Testing a trial state with one node for a well between two plateaus

(a) A particle on the line has H = −d²/dx² + V with V = 4 tanh⁴x + 4 tanh²x − (1/4) tanh x (ħ²/2m = 1). E₀ < E₁ < … are its levels. Put t = tanh x ∈ (−1, 1), so that t′ = 1 − t² and V = 4t⁴ + 4t² − t/4, which tends to 33/4 on the left and 31/4 on the right. The state ψ = (1/4 + t)φ with φ = sech²x has as many nodes as the eigenfunction of E₁, and mean energy C. Prove or refute the claim E₁ ≤ C.
(b) A particle on the line has H = −d²/dx² + V with V = 4 tanh⁴x + 9 tanh²x − (1/4) tanh x (ħ²/2m = 1). Put t = tanh x ∈ (−1, 1), so that t′ = 1 − t² and V = 4t⁴ + 9t² − t/4, which tends to 53/4 on the left and 51/4 on the right. The state ψ = (1/4 + t)φ with φ = sech³x has as many nodes as the eigenfunction of E₁, and mean energy C. The rest is as in (a).

Bounds are rounded outwards (lower ones down, upper ones up), and C is rounded towards E₁. Gaps and percentages come from the rounded numbers as printed.

(a) The variational principle covers the trial state only if it is orthogonal to the exact lowest state. Here ψ′/φ = −3t² − t/2 + 1. Averaging over the normalized φ², (n + 4)⟨tⁿ⁺¹⟩ = n⟨tⁿ⁻¹⟩, so ⟨t⟩ = 0, ⟨t²⟩ = 1/5, ⟨t³⟩ = 0, ⟨t⁴⟩ = 3/35, ⟨t⁵⟩ = 0 and ⟨t⁶⟩ = 1/21. Then
  norm = ⟨t² + t/2 + 1/16⟩ = 1/5 + 1/16 = 21/80
  kinetic = ⟨9t⁴ + 3t³ − 23t²/4 − t + 1⟩ = 27/35 − 23/20 + 1 = 87/140
  potential = ⟨4t⁶ + 2t⁵ + 17t⁴/4 + 7t³/4 + t²/8 − t/64⟩ = 4/21 + 51/140 + 1/40 = 487/840
so C = (87/140 + 487/840)/(21/80) = 2018/441 < 4.58.

The Rosen–Morse potential V₀ = 35t²/4 − t/4 has levels eₙ = 35/4 − (5/2 − n)² − (1/64)/(5/2 − n)² while 5/2 − n > √2/4, and a continuum from 17/2. Since
  V − V₀ + 17/12 = 4t⁴ − 19t²/4 + 17/12 = 4(t² − 19/32)² + 5/768 ≥ 0
min–max gives E₁ ≥ 935/144 − 17/12 = 731/144. That exceeds C, so the claim is false.

A second Ritz value is always an upper bound. Take φ = (sech x)^(3/2) and the orthogonal χ = tφ. Matrix elements are taken as (g, Hh) = ∫(g′h′ + Vgh). Averaging over the normalized φ², (n + 3)⟨tⁿ⁺¹⟩ = n⟨tⁿ⁻¹⟩, so ⟨t⟩ = 0, ⟨t²⟩ = 1/4, ⟨t³⟩ = 0, ⟨t⁴⟩ = 1/8, ⟨t⁵⟩ = 0 and ⟨t⁶⟩ = 5/64. Then
  (φ, Hφ) = ⟨4t⁴ + 25t²/4 − t/4⟩ = 1/2 + 25/16 = 33/16
  (φ, Hχ) = ⟨4t⁵ + 31t³/4 − t²/4 − 3t/2⟩ = −1/16
  (χ, Hχ) = ⟨4t⁶ + 41t⁴/4 − t³/4 − 5t² + 1⟩ = 5/16 + 41/32 − 5/4 + 1 = 43/32
  ‖χ‖² = ⟨t²⟩ = 1/4
The Ritz values solve (E − 33/16)(E − 43/8) = 1/64, so E₀ ≤ 119/32 − √((53/32)² + 1/64) < 2.06 and E₁ ≤ 119/32 + √((53/32)² + 1/64) < 5.38.

So 5.07 ≤ E₁ ≤ 5.38, a gap of 9.0% of the spacing E₁ − E₀ (3.43). Numerically (uncertified) E₁ ≈ 5.362. On the same scale the lower bound misses it by 8.5%, and the upper by 0.52%.

(b) Here ψ′/φ = −4t² − 3t/4 + 1. Averaging over the normalized φ², (n + 6)⟨tⁿ⁺¹⟩ = n⟨tⁿ⁻¹⟩, so ⟨t⟩ = 0, ⟨t²⟩ = 1/7, ⟨t³⟩ = 0, ⟨t⁴⟩ = 1/21, ⟨t⁵⟩ = 0 and ⟨t⁶⟩ = 5/231. Then
  norm = ⟨t² + t/2 + 1/16⟩ = 1/7 + 1/16 = 23/112
  kinetic = ⟨16t⁴ + 6t³ − 119t²/16 − 3t/2 + 1⟩ = 16/21 − 17/16 + 1 = 235/336
  potential = ⟨4t⁶ + 2t⁵ + 37t⁴/4 + 17t³/4 + 7t²/16 − t/64⟩ = 20/231 + 37/84 + 1/16 = 2179/3696
so C = (235/336 + 2179/3696)/(23/112) = 1588/253 < 6.277.

The Rosen–Morse potential V₀ = 12t² − t/4 has levels eₙ = 12 − (3 − n)² − (1/64)/(3 − n)² while 3 − n > √2/4, and a continuum from 47/4. Since
  V − V₀ + 9/16 = 4t⁴ − 3t² + 9/16 = 4(t² − 3/8)² ≥ 0
min–max gives E₁ ≥ 2047/256 − 9/16 = 1903/256. That exceeds C, so the claim is false.

Take φ = (sech x)^(11/5) and the orthogonal χ = tφ. Averaging over the normalized φ², (n + 22/5)⟨tⁿ⁺¹⟩ = n⟨tⁿ⁻¹⟩, so ⟨t⟩ = 0, ⟨t²⟩ = 5/27, ⟨t³⟩ = 0, ⟨t⁴⟩ = 25/333, ⟨t⁵⟩ = 0 and ⟨t⁶⟩ = 625/15651. Then
  (φ, Hφ) = ⟨4t⁴ + 346t²/25 − t/4⟩ = 100/333 + 346/135 = 14302/4995
  (φ, Hχ) = ⟨4t⁵ + 401t³/25 − t²/4 − 11t/5⟩ = −5/108
  (χ, Hχ) = ⟨4t⁶ + 481t⁴/25 − t³/4 − 32t²/5 + 1⟩ = 2500/15651 + 13/9 − 32/27 + 1 = 66626/46953
  ‖χ‖² = ⟨t²⟩ = 5/27
The Ritz values solve (E − 14302/4995)(E − 66626/8695) = 5/432, so E₀ ≤ 1235548/234765 − √((563354/234765)² + 5/432) < 2.861 and E₁ ≤ 1235548/234765 + √((563354/234765)² + 5/432) < 7.665.

So 7.433 ≤ E₁ ≤ 7.665, a gap of 4.7% of the spacing E₁ − E₀ (4.90). Numerically (uncertified) E₁ ≈ 7.6536. On the same scale the lower bound misses it by 4.5%, and the upper by 0.23%.